Seven neutrons in the 0i13/2 shell with an attraction in J = 4 pairs alone: bounds on the lowest I = 37/2 level

Seven neutrons occupy one j = 13/2 orbit, a finite basis of 14 states. In MeV,
H = −n₄,
where n_J counts the pairs of angular momentum J = 0, 2, …, 12. The lowest level thus has as many J = 4 pairs as its quantum numbers permit. Bound E, the lowest of the four levels with total spin I = 37/2.

Bounds are rounded outwards (lower ones down, upper ones up), and the certificate's collected terms down. Gaps and percentages come from the printed numbers.

⟨H⟩ depends only on the mean n_J ≥ 0, so minimizing it under any conditions that every state obeys bounds E from below. There are 7·6/2 = 21 pairs, so E ≥ 21·(−1) = −21. Written as a sum over pairs, I² fixes X = 6 n₂ + 20 n₄ + 42 n₆ + 72 n₈ + 110 n₁₀ + 156 n₁₂ at I(I + 1) + 7·5·j(j + 1) = 1443/4 + 6825/4 = 2067. These sum rules give −8.89, at n₄ ≈ 8.89 and n₁₂ ≈ 12.11.

The square of the rank-k multipole operator (k = 2, …, 13) can't be negative. Recoupled into pairs, it is G_k = 7 + 2 Σ R_k(J) n_J ≥ 0, with R_k(J) = −14{13/2 13/2 J; 13/2 13/2 k} (a 6j symbol). With v particles unpaired (the seniority), the quasi-spin Casimir gives n₀ = (7 − v)(9 − v)/28. The levels divide into 2 with v = 5 and 2 with v = 7, so n₀ ≤ 2/7.

Of these 13 inequalities the minimum violates five. Each step imposes the violated one that raises the bound most. Only the closest runners-up are named, and bounds come from the unrounded minima.
1. G₄ = 7 + (7956 n₀ + 3519 n₂ − 2263 n₄ − 3006 n₆ + 1494 n₈ + 2349 n₁₀ − 3861 n₁₂)/3978 is −9.81 there. Imposing G₄ ≥ 0 gives E ≥ −6.57, at n₄ ≈ 6.56, n₁₀ ≈ 6.88 and n₁₂ ≈ 7.55. In its place, G₆ (which was −5.6) would give −6.61, G₃ (which was −2.4) would give −7.43 and G₁₂ (which was −1.6) would give −8.29.
2. G₃ = 7 − (48620 n₀ + 31603 n₂ + 2105 n₄ − 19994 n₆ − 16654 n₈ + 10725 n₁₀ + 17303 n₁₂)/24310 is −1.98 there. Imposing G₃ ≥ 0 gives E ≥ −5.83, at n₄ ≈ 5.83, n₈ ≈ 2.05, n₁₀ ≈ 5.30 and n₁₂ ≈ 7.82. In its place, G₆ (which was −2.4) would give −5.90 and G₉ (which was −0.96) would give −6.19.
3. G₆ = 7 + (41990 n₀ − 969 n₂ − 15865 n₄ + 13521 n₆ − 3489 n₈ − 2425 n₁₀ − 10153 n₁₂)/20995 is −2.14 there. Imposing G₆ ≥ 0 gives E ≥ −5.00, at n₄ ≈ 4.99, n₆ ≈ 1.70, n₈ ≈ 0.265, n₁₀ ≈ 6.82 and n₁₂ ≈ 7.22. In its place, G₉ (which was −1.0) would give −5.47.
Now all 13 hold. For a certificate, subtract the conditions with rounded multipliers, collect terms, and give all 21 pairs the lowest coefficient:
H ≥ H − 0.098 G₄ − 0.317 G₃ − 0.391 G₆ − 0.00832 (X − 2067)
≥ 11.5554 − 0.3440 n₀ + 0.2935 n₂ − 0.7878 n₄ − 0.7880 n₆ − 0.7881 n₈ − 0.7881 n₁₀ − 0.7881 n₁₂
≥ 11.5554 − 21·0.7881 ≥ −5.00.
Leaving out one group at a time, the linear program falls to −7.37 without the even-rank G_k and to −5.27 without the odd-rank G_k, and can spare seniority.

Trial states in this sector bound E from above. One of greatest G₂, with n_J ≈ 0.29, 1.01, 2.20, 2.17, 2.99, 4.67, 7.67, gives E ≤ −2.20. The best I = 37/2 vector in 11 determinants (8 ms), with n_J ≈ 0.29, 0.65, 2.51, 2.22, 2.95, 4.88, 7.50, gives E ≤ −2.50. The best vector's excess of 2.50 MeV over −5.00 comes from the certificate's terms (multiplier times value in the unrounded state), led by 0.391·2.40 for G₆ (38%), 1.0816·0.653 for n₂ (28%), 0.317·1.72 for G₃ (22%), 0.098·1.75 for G₄ (7%) and 0.4441·0.286 for n₀ (5%).

For O of the form a†a†a† (T1) or a†a†a (T2), the three-body terms of O†O + OO† ≥ 0 cancel, which leaves 34 matrix conditions on the n_J, of size ≤ 7. Step 3 violates 20, above all T2 at rank 5/2. That one implies 104 n₀ + 90 n₂ − 10 n₄ − 29 n₆ + 129 n₈ + 13 n₁₀ − 54 n₁₂ ≥ 0, where step 3 has −366, and this cut alone gives −4.35. With all 34, a minimum (uncertified) has n_J ≈ 0.15, 0.45, 2.89, 2.17, 2.98, 4.94, 7.42.
conditions | E ≥ | gap | time
sum rules | −8.89 | 639% | <1 ms
linear program | −5.00 | 250% | 2 ms
+ T1 | −3.13 | 63% | 20 ms
+ T2 | −2.90 | 40% | 70 ms
Gaps to the upper bound are shares of the 1 MeV spread of the pair energies. So −2.90 ≤ E ≤ −2.50 MeV, with the lower bound from the T2 row, whose own certificate isn't printed.

Adding ⟨H⟩ ≤ −2.5 and extremizing each n_J encloses its mean in the true lowest state.
J | linear program | + T1, T2
0 | 0.00 to 0.29 | 0.00 to 0.29
2 | 0.00 to 2.13 | 0.30 to 1.01
4 | 2.50 to 5.00 | 2.50 to 2.90
6 | 0.00 to 4.19 | 1.83 to 2.68
8 | 0.00 to 7.44 | 2.53 to 4.05
10 | 1.90 to 10.44 | 4.26 to 6.69
12 | 4.62 to 9.33 | 6.29 to 7.80
An average state has n₄ = 27/13, so the lowest one has at least 1.2 times as many J = 4 pairs.